O(3) quantum rotors on the strained honeycomb lattice

Each site of the infinite strained honeycomb lattice (zigzag chains, joined by vertical bonds) has a unit vector n with 3 components, whose squared angular momentum L² has levels l(l + 1). A site has 2 zigzag bonds and 1 vertical bond.
H = ½ Σ L_i² − ½ Σ_zigzag n_i·n_j − Σ_vertical n_i·n_j.
Bound the ground-state energy per site, e.

Bounds are rounded outwards (lower ones down, upper ones up). Gaps come from the printed bounds.

Write the coupling as −n·γn, where the matrix γ has 1/4 on zigzag bonds and 1/2 on vertical bonds. Then −1 ≤ γ ≤ 1, and dropping L² gives e ≥ −1. Next give each bond the share |γ_ij| of its ends' kinetic energy. Its ground state is rotation invariant, and there it is |γ_ij| times the pendulum L² − 2 cos θ, with cos θ = n_i·n_j, which is tridiagonal on the zonal harmonics C_l, since cos θ C_l = ((l + 1)C_(l+1) + l C_(l−1))/(2l + 1). Its off-diagonal entries are negative, so putting any positive numbers in place of the C_l bounds it by the least ratio of a row's value to its C_l. Successive ratios C_l/C_(l−1) = 0.279, 0.124, 0.0751, 1, 1, … give at least −0.558. The shares add up to ½ per site, so e ≥ −0.279.

Completing a square gives L_i² ≥ div F_i − F_i² for any tangent field F_i. For a matrix B = b(γ), let F_i be the part of (Bn)_i tangent to the sphere, and s = n_i·(Bn)_i. Then L_i² ≥ 2(B_ii − s) + s² − (Bn)_i², and s² − 2s ≥ −1. What is left of H is a quadratic form in unit vectors, which its extreme eigenvalue bounds, so
e ≥ tr b − 1/2 − ½ max(b² + 2γ),
with the trace taken per site and the maximum over −1 ≤ γ ≤ 1. Closed walks, with steps u = 1/4 and v = 1/2, give tr γ² = 2u² + v² = 3/8, tr γ⁴ = 6u⁴ + 8u²v² + v⁴ = 27/128 and tr γ⁶ = 20u⁶ + 54u⁴v² + 18u²v⁴ + v⁶ = 147/1024, while tr γ = tr γ³ = tr γ⁵ = 0.
b = 1.381 − 0.724γ has tr b = 1.381 and b² + 2γ = 1.907161 + 0.000312γ + 0.524176γ² ≤ 2.4317, so e ≥ −0.335.
b = 1.472 − 0.761γ − 0.242γ² has tr b = 1.38125 and b² + 2γ = 2.166784 − 0.240384γ − 0.133327γ² + 0.368324γ³ + 0.058564γ⁴ ≤ 2.22, so e ≥ −0.229.
b = 1.466 − 0.682γ − 0.254γ² − 0.143γ³ has tr b = 1.37075 and b² + 2γ = 2.149156 + 0.000376γ − 0.279604γ² − 0.07282γ³ + 0.259568γ⁴ + 0.072644γ⁵ + 0.020449γ⁶ ≤ 2.1498, so e ≥ −0.205.
The spherical model's b = √(2 − 2γ) has tr b ≥ 1.3256 by Gauss quadrature, so e ≥ −0.175, which is the spin-wave energy less 1/2.

From above, independent rotors with |ψ|² = exp(κ cos θ) have ⟨cos θ⟩ = m(κ) = coth κ − 1/κ and energy ¼κm − m². At κ = 1.5, m = 0.4381 and e ≤ −0.027. Let h = 2γn. The Jastrow state |ψ|² = exp(½β Σ n·h) has, by parts, the energy (¼β − ½)⟨n·h⟩. Take β = 0.84. Given the neighbours, n·h has the mean |h|m(β|h|). As m(x)/x falls, |h| ≤ 2, and ⟨h²⟩ ≥ 3/2 by Griffiths' inequality, ⟨n·h⟩ ≥ ¾m(1.68) ≥ 0.3575, and e ≤ −0.103. If |ψ|² is the distribution of the directions of correlated Gaussian vectors, the bound is only −0.087.

The table collects the lower bounds, by the degree of b. Gaps to −0.103 are relative to the best trial state's |e|, 0.103.
method | e ≥ | gap | seconds
single bonds | −0.279 | 171% | –
degree 1 | −0.335 | 225% | 0.003
degree 2 | −0.229 | 122% | 0.003
degree 3 | −0.205 | 99% | 0.003
degree 5 | −0.183 | 78% | 0.007
degree 8 | −0.178 | 73% | 0.03
square root | −0.175 | 70% | 0.05
So −0.175 ≤ e ≤ −0.103. Second-order perturbation theory gives −(1/4 + 1/2 × 1)/6 ≈ −0.125, which isn't excluded. Spin waves give −1 + 1.326 ≈ 0.33, above a trial state.

With N components, the coupling scaled as N(N − 1), and the better lower bound's gap relative to the size of the upper bound:
N | factor | e ≥ (bonds) | e ≥ (square root) | e ≤ | state | gap
2 | 1/3 | −0.096 | −0.076 | −0.035 | Jastrow | 117%
5 | 10/3 | −0.908 | −0.491 | −0.338 | Jastrow | 45%
9 | 12 | −3.21 | −1.61 | −1.29 | Gaussian | 25%
16 | 40 | −10.57 | −5.08 | −4.51 | Gaussian | 13%
32 | 496/3 | −43.34 | −20.36 | −19.20 | Gaussian | 6.0%